Weighted clusters for the spin-1/2 Heisenberg model in a field on the pendant-spin square-kagome lattice, J = (1, 1, 1, 1), h = 1

Spins 1/2 sit on the infinite square-kagome lattice with one extra site hanging from every site. Its 2D cell has twelve sites (A1, A2, B1 to B4, C1, C2, D1 to D4), and B3(0,−1) is B3 shifted by (0,−1) cells. Each cell's 18 bonds form four symmetry classes:
class 1, J₁ = 1: A1–B1, A1–B2, A1–B3(0,−1), A1–B4(0,−1), A2–B1(−1,0), A2–B2, A2–B3(−1,0), A2–B4 (making a connected net)
class 2, J₂ = 1: B1–B2, B1–B3, B2–B4, B3–B4 (making squares)
class 3, J₃ = 1: A1–C2, A2–C1 (to the pendant sites, making dimers)
class 4, J₄ = 1: B1–D1, B2–D3, B3–D4, B4–D2 (to the pendant sites, making dimers)
H = Σ J Sᵢ·Sⱼ − h Σ Sᶻᵢ counts each bond once, with h = 1 and ħ = 1. Bound the ground-state energy per site, e.

Bounds are rounded outwards (lower ones down, upper ones up), and the levels in the term-by-term sum down. Unless stated otherwise, gaps and percentages come from the printed numbers.

Let c₁, c₂, c₃, c₄ be the means of ⟨S·S⟩ over each class and m(A), m(B), m(C), m(D) those of ⟨Sᶻ⟩ over each letter's sites. Then e = (2/3)c₁ + (1/3)c₂ + (1/6)c₃ + (1/3)c₄ − (1/6)m(A) − (1/3)m(B) − (1/6)m(C) − (1/3)m(D). Let each bond take the field 0.2 |J| from an A site, 0.2 |J| from a B site, |J| from a C site and |J| from a D site. One bond splits by its total Sᶻ, with levels −0.75, 0.25, 0.05, 0.45 in classes 1 and 2; −0.25 ± √0.41, −0.35, 0.85 in classes 3 and 4. Term by term, e ≥ −0.75 − (1/2) × 0.8904 = −1.1952.

Any state bounds e from above. These repeat a unit along the given cell vectors, perhaps with commuting or disjoint gates on top, so that interval arithmetic can evaluate them on the infinite lattice.
optimized unit | repeated by | e ≤
twelve unentangled spins | (1,0) (0,1) | −0.4164
twelve spins with 18 commuting gates exp(−iθSᶻSᶻ), one a bond, in local axes | (1,0) (0,1) | −0.4915
one 12-site cluster | (1,0) (0,1) | −0.5061
one 12-site cluster joined by two 4-site gates | (1,0) (0,1) | −0.5127

For Anderson's cluster bound, spread one cell's total couplings, 8 for c₁, 4 for c₂, 2 for c₃, 4 for c₄, −2 for m(A), −4 for m(B), −2 for m(C) and −4 for m(D), over the matching terms in a cluster, to make an operator W. Averaged over its symmetry copies, ⟨W⟩ = 12e in the ground state, so e ≥ λ/12 for its lowest eigenvalue λ. The weights can be tuned, and other terms added with weights that cancel over equivalent places, since neither changes that average. These are five of 32 clusters tried with tuned weights, each the best trade-off of bound and simplicity in its size range, except IV, picked as a weaker contrast:
I, a class-1 bond with five of its seven neighbours: A1, B1, B2, B3, A2(1,0), C2, D1
II, a class-1 bond with its seven neighbours: A1, B1, B2, B3, A2(1,0), B3(0,−1), B4(0,−1), C2, D1
III, a triangle with its nine neighbours: A1, B1, B2, C2, B3, B4, A2, A2(1,0), B3(0,−1), B4(0,−1), D1, D3
IV, D1 with its one neighbour and ten further sites: D1, B1, B2, B3, B4, D2, A1, A2(1,0), D3, D4, C2, C1(1,0)
V, a triangle with its nine neighbours and two further sites: A1, B1, B2, C2, B3, B4, A2, A2(1,0), B3(0,−1), B4(0,−1), D1, D3, D2(0,−1), D4(0,−1)

The table has certified lower bounds on e, with the number of free weights in brackets. The gap is from a row's best bound to the best trial state's energy, relative to that energy's magnitude, 0.5127.
cluster | sites | bonds by class | equal weights | tuned weights | added pair terms | added three-site terms | gap | seconds
I | 7 | 4+2+1+1 | −0.6943 | −0.5659 (7) | −0.5634 (23) | −0.5614 (65) | 9.5% | 0.7
II | 9 | 6+3+1+1 | −0.7124 | −0.5559 (12) | −0.5533 (42) | −0.5494 (132) | 7.2% | 7
III | 12 | 8+5+1+2 | −0.6693 | −0.5465 (9) | −0.5442 (31) | −0.5386 (114) | 5.1% | 27
IV | 12 | 4+4+2+4 | −0.6425 | −0.5599 (8) | −0.5562 (46) | not run | 8.5% | 4
V | 14 | 8+5+1+4 | −0.6065 | −0.5442 (11) | −0.5410 (47) | not run | 5.5% | 25
On III, tuned weights close 78% of the gap from −0.6693, added pair terms 1.5% and added three-site terms 3.6%. The 9 sites of II beat the 12 of IV by 0.0068.

Number the sites of III from 1 to 12. Each row's terms share its weight evenly.
for | terms | equal weight | mean in a ground state of that W | tuned weight
c₁ | 1–2, 1–3 | 2 | −0.017 | 4.25
c₁ | 1–9, 1–10 | 2 | −0.378 | 1.469
c₁ | 2–8, 3–7 | 2 | −0.362 | 1.478
c₁ | 5–8, 6–7 | 2 | −0.163 | 0.803
c₂ | 2–3 | 0.8 | 0.0002 | 2.112
c₂ | 2–5, 3–6 | 1.6 | −0.033 | 1.483
c₂ | 5–6 | 0.8 | −0.610 | 0.012
c₂ | 9–10 | 0.8 | 0.250 | 0.393
c₃ | 1–4 | 2 | −0.465 | 2
c₄ | 2–11, 3–12 | 4 | −0.566 | 4
m(A) | 1 | −2/3 | −0.236 | −1.917
m(A) | 7, 8 | −4/3 | 0.357 | −0.083
m(B) | 2, 3 | −4/3 | −0.217 | −3.824
m(B) | 5, 6 | −4/3 | 0.057 | −0.083
m(B) | 9, 10 | −4/3 | 0.424 | −0.093
m(C) | 4 | −2 | 0.382 | −2
m(D) | 11, 12 | −4 | 0.306 | −4
Equal weights let c₂ be −0.610 on 5–6 but 0.250 on the equivalent 9–10. Tuning gives these two terms the weights 0.012 and 0.39, and both means become −0.207 in a mixture of the tuned W's lowest states. For total Sᶻ = −1, 0, 1, 2, 3, W's lowest levels are −6.1008, −6.5147, −6.5575, −6.5574, −6.4554, and no other sector goes below the least of them. With these rounded weights, interval Cholesky factorization proves W ≥ −6.5576, so e ≥ −0.5465.

That optimum still tells apart operators that the lattice makes equivalent. Added terms equalize the sets (a), (b) and (c) in turn, each the best of up to four tried, using three of the 22 further free weights.
set | added terms | mean just before its turn | weight
(a) | SˣSˣ + SʸSʸ on 2–4, 3–4 | 0.058 | −0.451
(a) | SˣSˣ + SʸSʸ on 4–9, 4–10 | 0.080 | 0.451
(b) | SˣSˣ + SʸSʸ on 1–11, 1–12 | 0.058 | −0.449
(b) | SˣSˣ + SʸSʸ on 7–12, 8–11 | 0.079 | 0.449
(c) | SˣSˣ + SʸSʸ on 2–12, 3–11 | 0.052 | −0.448
(c) | SˣSˣ + SʸSʸ on 5–11, 6–12 | 0.083 | 0.448
The 17 earlier weights are now 4.394, 1.467, 1.466, 0.673, 2.181, 1.471, 0.017, 0.331, 2, 4, −1.957, −0.043, −3.901, −0.041, −0.058, −2, −4. With this rounding, W ≥ −6.5431, so e ≥ −0.5453, a gain of 0.0012. With unrounded weights, the three steps bring 35%, 17% and 48% of the gain. The table's −0.5442 comes from a separate certificate, with all 31 free weights tuned to seven decimals.

The best lower bound is the table's entry for III with added three-site terms, whose certificate isn't printed. So −0.5386 ≤ e ≤ −0.5127, which is 0.0963 to 0.1222 below the unentangled state's −0.4164. Diagonalizing 12 sites with periods (1,0) (0,1) gives an uncertified −0.5421, which the lower bound rules out for the infinite lattice.
uncertified mean | optimum of cluster III | best trial state | difference × coefficient in e
c₁ | −0.2090 | −0.1637 | 0.0302
c₂ | −0.2077 | −0.2089 | −0.0004
c₃ | −0.2005 | −0.2517 | −0.0085
c₄ | −0.1944 | −0.2136 | −0.0064
m(A) | 0.0447 | 0.0529 | −0.0014
m(B) | 0.0528 | 0.0489 | 0.0013
m(C) | 0.4136 | 0.3723 | 0.0069
m(D) | 0.4135 | 0.4011 | 0.0041
The last column adds up to 0.0258, which differs from cluster III's gap of 0.0259 owing to rounding.

Retuning cluster III, without added terms, at other values of h gives these bounds, beside some of its uncertified means:
h | e ≥ | m(A) | m(B) | m(C) | m(D)
0.25 | −0.4653 | −0.0001 | −0.0003 | 0.03 | 0.03
0.5 | −0.4751 | 0.01 | 0.01 | 0.13 | 0.13
0.75 | −0.4999 | 0.01 | 0.01 | 0.26 | 0.26
1.25 | −0.6059 | 0.07 | 0.08 | 0.43 | 0.43
1.5 | −0.6767 | 0.14 | 0.14 | 0.47 | 0.47
2 | −0.8378 | 0.17 | 0.17 | 0.48 | 0.48
Used as a trial state at another h, the original ground state has energy e + (−(1/6)m(A) − (1/3)m(B) − (1/6)m(C) − (1/3)m(D))(h − 1), which can't be below that row's bound. Since e ≤ −0.5127, h = 2 gives (1/6)m(A) + (1/3)m(B) + (1/6)m(C) + (1/3)m(D) ≤ (−0.8378 + 0.5127)/(−1) ≤ 0.326 and h = 0.5 gives (1/6)m(A) + (1/3)m(B) + (1/6)m(C) + (1/3)m(D) ≥ (−0.4751 + 0.5127)/0.5 ≥ 0.075.